A one-dimensional mixture of two Bose gases and one Fermi gas with contact repulsion

Spinless particles fill an infinite line, with ħ = 1, total density 1 and pair potentials λc δ(x − x′). We bound the ground-state energy per particle, E, at λ = 0.02, 0.1, 0.5 and 10.

Species | Density | Mass | c with A | c with B | c with C
A (boson) | 0.2 | 1 | 6 | 3 | 2
B (boson) | 0.1 | 1 | 3 | 3 | 2
C (fermion) | 0.7 | 2 | 2 | 2 | –

Bounds on E and e(γ) are rounded outwards (lower ones down, upper ones up). Gaps come from the printed numbers.

A Lieb–Liniger gas of density n, inverse mass μ and coupling g has the energy density μn³e(γ)/2, with γ = g/(μn). Here e rises from γ at weak coupling to π²/3, and is enclosed from its integral equation, at the unrounded γ. The lowest state of any symmetry is bosonic, so this is a lower bound for any set of species that share μ and g. Split H into such pieces, where the μ's of those that hold a species add to at most its 1/mass, and the g's of those that hold a pair to at most its λc. The pieces' energies add to a lower bound. Like fermions never meet, so their coupling counts as ∞.

λ | Piece | n | μ | g | γ | e(γ) ≥ | Energy
0.02 | ABC | 1 | 0.0066 | 0.04 | 6.06 | 1.926 | 0.00636
0.02 | AB | 0.3 | 0.34 | 0.02 | 0.196 | 0.1617 | 0.00074
0.02 | A | 0.2 | 0.6534 | 0.06 | 0.459 | 0.3406 | 0.00089
0.02 | C | 0.7 | 0.4934 | ∞ | ∞ | 3.289 | 0.27831
So E ≥ 0.2863.
0.1 | ABC | 1 | 0.033 | 0.2 | 6.06 | 1.9267 | 0.03179
0.1 | AB | 0.3 | 0.36 | 0.1 | 0.926 | 0.60234 | 0.00293
0.1 | A | 0.2 | 0.607 | 0.3 | 2.47 | 1.2030 | 0.00292
0.1 | C | 0.7 | 0.467 | ∞ | ∞ | 3.2898 | 0.26348
So E ≥ 0.3011.
0.5 | ABC | 1 | 0.16 | 1 | 6.25 | 1.951 | 0.1561
0.5 | AB | 0.3 | 0.48 | 0.5 | 3.47 | 1.468 | 0.0095
0.5 | A | 0.2 | 0.36 | 1.5 | 20.8 | 2.743 | 0.0039
0.5 | C | 0.7 | 0.34 | ∞ | ∞ | 3.289 | 0.1918
So E ≥ 0.361.
10 | ABC | 1 | 0.5 | 20 | 40.0 | 2.9848 | 0.7462
10 | AB | 0.3 | 0.5 | 10 | 66.7 | 3.1012 | 0.0209
So E ≥ 0.767. Unused coupling: AA 30.

From above, a group of species shares one Lieb–Liniger wavefunction, with μ averaged over its particles and g over its pairs. Groups that overlap are independent, and add the mean field λc n n′ for each two of their species. Separate domains divide the line; n is then the density inside one, and its energy is weighted by its share.

λ | Group | Domain (share) | n | μ | g | γ | e(γ) ≤ | Energy
0.02 | AB | 1 (1) | 0.3 | 1 | 13/150 | 0.289 | 0.2284 | 0.00308
0.02 | C | 1 (1) | 0.7 | 0.5 | ∞ | ∞ | 3.290 | 0.28212
Mean field adds 0.00840, so E ≤ 0.2936.
0.1 | AB | 1 (1) | 0.3 | 1 | 13/30 | 1.44 | 0.8395 | 0.01133
0.1 | C | 1 (1) | 0.7 | 0.5 | ∞ | ∞ | 3.290 | 0.28212
Mean field adds 0.04200, so E ≤ 0.3355.
0.5 | AB | 1 (1) | 0.3 | 1 | 13/6 | 7.22 | 2.0671 | 0.02791
0.5 | C | 1 (1) | 0.7 | 0.5 | ∞ | ∞ | 3.2899 | 0.28211
Mean field adds 0.21000, so E ≤ 0.521.
10 | AB | 1 (0.34) | 15/17 | 1 | 130/3 | 49.1 | 3.038 | 0.3548
10 | C | 2 (0.66) | 35/33 | 0.5 | ∞ | ∞ | 3.290 | 0.6477
So E ≤ 1.003.

Method | λ = 0.02 | λ = 0.1 | λ = 0.5 | λ = 10
E ≥, pieces of one species (0.02 s per λ) | 0.2840 | 0.2881 | 0.293 | 0.296
E ≥, pieces of up to two species (0.06 s) | 0.2858 | 0.2973 | 0.335 | 0.571
E ≥, pieces of up to three species (0.07 s) | 0.2863 | 0.3011 | 0.361 | 0.767
E ≤, all independent | 0.2937 | 0.3362 | 0.534 | 5.097
E ≤, one group | 1.0693 | 1.0693 | 1.070 | 1.070
E ≤, all apart | 0.3845 | 0.5076 | 0.726 | 1.004
E ≤, best grouping | 0.2936 | 0.3355 | 0.521 | 1.003
best gap/upper bound | 2.5% | 10% | 31% | 24%